Casimir bounds for spins 1 on a 9-site fragment of the face-centred cubic lattice

All 9 sites have spin s = 1. H = Σ J Sᵢ·Sⱼ over 15 bonds:
J = 2 on 2–3, 4–5, 4–7
J = 1 on 1–2, 1–3, 1–4, 2–4, 2–5, 3–4, 3–7, 5–6, 5–7, 5–8, 7–8, 7–9
Bound E₀, the lowest of its 19,683 energies, by splitting H into solvable pieces.

Bounds are rounded outwards (lower ones down, upper ones up). Gaps, the slack and its shares come from the printed numbers.

If H is a sum of pieces, E₀ is at least the sum of their lowest eigenvalues. S(A) sums the spins on the sites A, so S(A)² = Σ s(s+1) + 2Σ Sᵢ·Sⱼ. Two such spins of sizes a and b, coupled to c (written a ⊗ b → c), have S(A)·S(B) = [c(c+1) − a(a+1) − b(b+1)]/2. Images are under (2 3)(5 7)(6 9).

Minimizing each bond, E₀ ≥ −12×1×(1 + 1) − 3×2×1×(1 + 1) = −36. That would need S₄·S(1,2,3,5,7) = −5×2 = −10, below its minimum −6.

A star is a site with some of its neighbours. A linear program shares the couplings among stars:
  S₄·S(1,2,3,5,7) ≥ −1×(5 + 1) = −6
  0.5 S₅·S(4,6,7,8) ≥ −0.5×1×(4 + 1) = −2.5; likewise S₇·S(4,5,8,9)
  S₂·S(1,3,5) ≥ −1×(3 + 1) = −4; likewise S₃·S(1,2,7)
  0.5 S₅·S(4,6,8) ≥ −0.5×1×(3 + 1) = −2; likewise S₇·S(4,8,9)
Pairs in several pieces get their full J: 2×1 = 2 on 2–3; 1 + 2×0.5 = 2 on 4–5; 2×0.5 = 1 on 5–6, 5–7, 5–8 (and pairs equivalent by symmetry). So E₀ ≥ −6 − 2×2.5 − 2×4 − 2×2 = −23. No weights do better: ⟨Sᵢ·Sⱼ⟩ = −1.5 on 1–2, 1–3, 2–3, 4–5, 4–7, 5–8, 7–8; −1 on 1–4, 2–4, 2–5, 3–4, 3–7, 5–6, 5–7, 7–9 obeys all such inequalities at this energy. But it makes S(1,2,3,4)² = 8 + 2×(−3×1.5 − 3×1) = −7, below its minimum 0.

Adding triangles and tetrahedra:
  S₅·S(2,4,6,8) ≥ −1×(4 + 1) = −5; likewise S₇·S(3,4,8,9)
  0.5 S(1,2,3,4)² ≥ 0
  0.5 S(4,5,7)² ≥ 0
  S₂·S₃ ≥ −1×(1 + 1) = −2
Pairs in several pieces get their full J: 2×1 = 2 on 2–3, 4–5 (and pairs equivalent by symmetry). Subtract the squares' s(s+1) terms, 3.5×2 = 7. So E₀ ≥ −2×5 − 2 − 7 = −19. Bicliques such as S(2,4)·S(1,3,5) gain nothing.

Any state's mean energy bounds E₀ from above. A collinear state with 2, 4, 6, 8, 9 down frustrates 1–3, 2–4, 3–7, 5–7 and gives −3×2 − 8×1 + 4×1 = −10. In a coupled state Sᵢ acts as gᵢS(A) (projection theorem), with g = 1 at first. Joining A to B adds the energy K times the product S(A)·S(B), where K = Σ J gᵢgⱼ over the bonds between them:
  Align S(1,5) to 2: g = 1/2.
  Align S(4,8,9) to 3: g = 1/3.
  S₂ with S₃, 1 ⊗ 1 → 0: product (0 − 2 − 2)/2 = −2, K = 2, energy −4.
  S(4,8,9) with S₇, 3 ⊗ 1 → 2: product (6 − 12 − 2)/2 = −4, K = 2×(1/3) + 2×1×(1/3) = 4/3, energy −16/3; g scales by (12 − 4)/6 = 4/3 and −1/3.
  S(4,7,8,9) with S₆, 2 ⊗ 1 → 3: product (12 − 6 − 2)/2 = 2, K = 0, energy 0; g scales by (6 + 2)/12 = 2/3 and 1/3.
  S(1,5) with S(4,6,7,8,9), 2 ⊗ 3 → 1: product (2 − 6 − 12)/2 = −8, K = 2×1×(8/27)×(1/2) + 2×(8/27)×(1/2) + 1×(1/3)×(1/2) + 1×(−2/9)×(1/2) = 35/54, energy −140/27.
So E₀ ≤ −4 − 16/3 − 140/27 = −392/27, with S = 1 carried by S(1,4…9).

method | certified E₀ | relative gap to −15.265
15 bonds | ≥ −36.000 | 136%
+ 105 stars | ≥ −23.000 | 51%
+ 9 triangles and tetrahedra | ≥ −19.000 | 24%
+ 15 bicliques | ≥ −19.000 | 24%
+ mixtures of S(A)², S(B)², S(A)·S(B) (0.2 s) | ≥ −16.140 | 5.7%
SDP, ⟨O†O⟩ ≥ 0 for O linear in the spins (21 moments, <0.1 s) | ≥ −21.739 | 42%
SDP, O quadratic (372 moments, 0.2 s) | ≥ −15.565 | 2.0%
collinear | ≤ −10.000 | 34%
coupled | ≤ −14.518 | 4.9%
diagonalization (blocks ≤ 750, 0.3 s) | −15.266 to −15.265 | 0

Uncertified ⟨Sᵢ·Sⱼ⟩, averaged over images, in the ground state (coupled state in brackets): −0.035 (0.000) on 1–2, −1.337 (−1.185) on 1–4, −1.874 (−2.000) on 2–3, 0.009 (0.000) on 2–4, −0.429 (0.000) on 2–5, −1.185 (−1.259) on 4–5, −1.403 (−1.333) on 5–6, 0.558 (0.889) on 5–7, −1.141 (−1.259) on 5–8. The last split's slack, −15.265 + 19 = 3.735, divides among its pieces by how far their means in that state (from unrounded correlations) exceed their minima:
piece | mean | minimum | share with images
S₅·S(2,4,6,8) | −4.16 | −5 | 45%
0.5 S(4,5,7)² | 1.19 | 0 | 32%
0.5 S(1,2,3,4)² | 0.74 | 0 | 20%
S₂·S₃ | −1.87 | −2 | 3%

Diagonalization finds S = 1 for the ground state. It puts other total spins, led by 0, above −14.807, so at least 0.458 higher.